A waveguide of width 2 with two bulges

x | 0 | 4 | 8 | 11 | 13 | 19
ceiling | 2 | 5 | 5 | 2 | 4 | 4
floor | 0 | 1 | 1 | 0 | 1 | 2

Two hard walls run straight between these heights, and level beyond them. Bound the eigenvalues λₙ of −∇² below the continuum.

Bounds are rounded outwards (lower ones down, upper ones up), and all levels with the potential V are rounded down. Gaps and percentages come from the printed numbers.

The continuum's edge is π²/4 = 2.467401. A cross-section of width w costs at least V = π²/w², so the lowest level of −f″ + Vf is a lower bound. Trial states f(x) times the local transverse ground state instead see W = V + (π²(a² + ab + b²)/3 + (a − b)²/4)/w², where a and b are the floor's and ceiling's slopes. So every level of −f″ + Wf is an upper bound (Born–Huang).

x | w | a, b | Ww²
0 to 4 | 2 to 4 | 1/4, 3/4 | 61π²/48 + 1/16 = 12.61
4 to 8 | 4 | 0, 0 | π² = 9.870
8 to 11 | 4 to 2 | −1/3, −1 | 40π²/27 + 1/9 = 14.73
11 to 13 | 2 to 3 | 1/2, 1 | 19π²/12 + 1/16 = 15.69
13 to 19 | 3 to 2 | 1/6, 0 | 109π²/108 + 1/144 = 9.968

At the energy edge − κ², the solution that decays on the left starts with f′/f = κ. By Sturm, a level lies lower exactly if f has a node or ends with f′/f < −κ. In unit steps, integrate with each step's least V at κ = 1.4, and with its largest W at κ = 1.2. The integration carries unrounded values.

to x | w there | least V | f′/f | largest W | f′/f
1 | 5/2 | 1.579 | 1.075 | 3.151 | 1.442
2 | 3 | 1.097 | 0.825 | 2.017 | 1.046
3 | 7/2 | 0.806 | 0.626 | 1.401 | 0.713
4 | 4 | 0.617 | 0.456 | 1.029 | 0.417
5 | 4 | 0.617 | 0.390 | 0.617 | −0.041
6 | 4 | 0.617 | 0.360 | 0.617 | −0.544
7 | 4 | 0.617 | 0.346 | 0.617 | −2.788
8 | 4 | 0.617 | 0.338 | 0.617 | node
9 | 10/3 | 0.617 | 0.335 | 1.326 | –
10 | 8/3 | 0.888 | 0.519 | 2.072 | –
11 | 2 | 1.388 | 0.859 | 3.683 | –
12 | 5/2 | 1.579 | 1.011 | 3.922 | –
13 | 3 | 1.097 | 0.814 | 2.510 | –
14 | 17/6 | 1.097 | 0.777 | 1.242 | –
15 | 8/3 | 1.229 | 0.836 | 1.402 | –
16 | 5/2 | 1.388 | 0.922 | 1.595 | –
17 | 7/3 | 1.579 | 1.020 | 1.831 | –
18 | 13/6 | 1.813 | 1.129 | 2.123 | –
19 | 2 | 2.102 | 1.252 | 2.492 | –

The first ends above −1.4 with no node, so no level is below 0.5074. The second has a node, so λ₁ ≤ 1.028. These and finer steps give these levels, where with V only the first is a bound:

step | levels with V | with W
1 | 0.7257, 1.023, 1.340, 1.475, 1.811, 2.010, 2.313 | 0.8421, 1.419, 1.749, 2.078, 2.3926
1/4 | 0.7461, 1.091, 1.445, 1.562, 1.950, 2.107, 2.4331 | 0.8162, 1.326, 1.650, 1.915, 2.272, 2.45852
1/32 | 0.7527, 1.112, 1.476, 1.593, 1.993, 2.140, 2.46044 | 0.8099, 1.302, 1.624, 1.874, 2.238, 2.4121

Cutting off a lead 1.5 widths down with a Robin wall of coefficient κ leaves a tail that costs at least its threshold minus κ². So λₙ is at least the smaller of that and the cut region's n-th level, which finite elements bound by Lehmann–Goerisch. The same functions, with tails that decay at the rate κ, give upper bounds. Binding is the edge minus the upper bound.

n | κ | lower | upper | binding/edge | gap/binding
1 | 1.291 | 0.798063 | 0.798064 | 67.7% | 6.0×10⁻⁵%
2 | 1.097 | 1.26218 | 1.26219 | 48.8% | 0.00083%
3 | 0.9284 | 1.60526 | 1.60527 | 34.9% | 0.0012%
4 | 0.8307 | 1.77718 | 1.77719 | 28.0% | 0.0014%
5 | 0.5262 | 2.19040 | 2.19041 | 11.2% | 0.0036%
6 | 0.4642 | 2.25180 | 2.25182 | 8.74% | 0.0093%

Neumann cuts at x = 0 and 19 leave level 7 at or above 2.611, so exactly six levels lie below the edge. Of the binding energies of the first six, in steps of 1/32, V gives 103%, 112%, 115%, 127%, 171% and 152%, and W gives 99%, 97%, 98%, 86%, 83% and 26%. The stepped V also has one spurious level.